Squares of differential operators for a quartic dispersion

(a) On the line, with p = −i d/dx, let H = p⁴ + (1/2)x⁴ + x². Enclose E₀, the infimum of ⟨H⟩.
(b) As in (a), with H = p⁴ + x⁴ + x².

Bounds are rounded outwards (lower ones down, upper ones up). Gaps and percentages come from the rounded numbers as printed.

(a) H is real, so take ψ real. Products are reduced by parts: ∫fψψ′ = −½∫f′ψ², ∫fψ′ψ″ = −½∫f′ψ′² and ∫fψψ″ = ∫(½f″ψ² − fψ′²).

The squares
  ‖ψ″ + (2/3)ψ‖² = ⟨p⁴ − (4/3)p² + 4/9⟩
  (1/2)‖x²ψ − (1/3)ψ‖² = ⟨(1/2)x⁴ − (1/3)x² + 1/18⟩
  (4/3)‖ψ′ + xψ‖² = ⟨(4/3)p² + (4/3)x² − 4/3⟩
add up to ⟨H − 5/6⟩, so E₀ ≥ 5/6 > 0.833.

Mixing xψ′ into the squares does better:
  ‖ψ″ + (7/10)x²ψ + (7/6)xψ′ + (11/15)ψ‖² = ⟨p⁴ − (7/180)px²p − (79/30)p² + (49/100)x⁴ − (427/300)x² + 487/450⟩
  (1/100)‖x²ψ + (5/3)xψ′ − (4/3)ψ‖² = ⟨(1/36)px²p + (1/100)x⁴ − (23/300)x² + 1/25⟩
  (1/90)‖xψ′‖² = ⟨(1/90)px²p⟩
  (79/30)‖ψ′ + (76/79)xψ‖² = ⟨(79/30)p² + (2888/1185)x² − 38/15⟩
  (149/2370)‖xψ‖² = ⟨(149/2370)x²⟩
These add up to ⟨H − 127/90⟩, so E₀ ≥ 127/90 > 1.411.

The state e^(−x²/2) has ⟨p⁴⟩ = 3/4, ⟨x⁴⟩ = 3/4 and ⟨x²⟩ = 1/2, so E₀ ≤ 3/4 + 3/8 + 1/2 = 13/8 = 1.625.

The state (1 − x²/8)e^(−x²/3) has ⟨p⁴⟩ = 1771/2577, ⟨x⁴⟩ = 10233/13744 and ⟨x²⟩ = 1749/3436, so E₀ ≤ 1771/2577 + 10233/27488 + 1749/3436 < 1.569.

So 1.411 ≤ E₀ ≤ 1.569, a gap of 10% of the height above the least value of H's Weyl symbol (1.55). Numerically (uncertified) E₀ ≈ 1.5493. On the same scale the lower bounds 0.833 and 1.411 miss it by 46% and 8.9%, and the upper bounds 1.625 and 1.569 by 4.9% and 1.3%.

(b) The squares
  ‖ψ″ + (7/12)ψ‖² = ⟨p⁴ − (7/6)p² + 49/144⟩
  ‖x²ψ − (5/12)ψ‖² = ⟨x⁴ − (5/6)x² + 25/144⟩
  (7/6)‖ψ′ + (17/14)xψ‖² = ⟨(7/6)p² + (289/168)x² − 17/12⟩
  (19/168)‖xψ‖² = ⟨(19/168)x²⟩
add up to ⟨H − 65/72⟩, so E₀ ≥ 65/72 > 0.902.

Mixing xψ′ into the squares does better:
  ‖ψ″ + x²ψ + (7/5)xψ′ + (4/5)ψ‖² = ⟨p⁴ − (1/25)px²p − 3p² + x⁴ − (13/5)x² + 38/25⟩
  (1/25)‖xψ′‖² = ⟨(1/25)px²p⟩
  3‖ψ′ + (82/75)xψ‖² = ⟨3p² + (6724/1875)x² − 82/25⟩
  (26/1875)‖xψ‖² = ⟨(26/1875)x²⟩
These add up to ⟨H − 44/25⟩, so E₀ ≥ 44/25 = 1.76.

The state e^(−x²/2) has ⟨p⁴⟩ = 3/4, ⟨x⁴⟩ = 3/4 and ⟨x²⟩ = 1/2, so E₀ ≤ 3/4 + 3/4 + 1/2 = 2.

The state (1 − x²/8)e^(−3x²/8) has ⟨p⁴⟩ = 2115/2624, ⟨x⁴⟩ = 236/369 and ⟨x²⟩ = 58/123, so E₀ ≤ 2115/2624 + 236/369 + 58/123 = 45275/23616 < 1.918.

So 1.760 ≤ E₀ ≤ 1.918, a gap of 8.4% of the height above the least value of H's Weyl symbol (1.88). Numerically (uncertified) E₀ ≈ 1.8819. On the same scale the lower bounds 0.902 and 1.760 miss it by 52% and 6.5%, and the upper bounds 2.000 and 1.918 by 6.3% and 1.9%.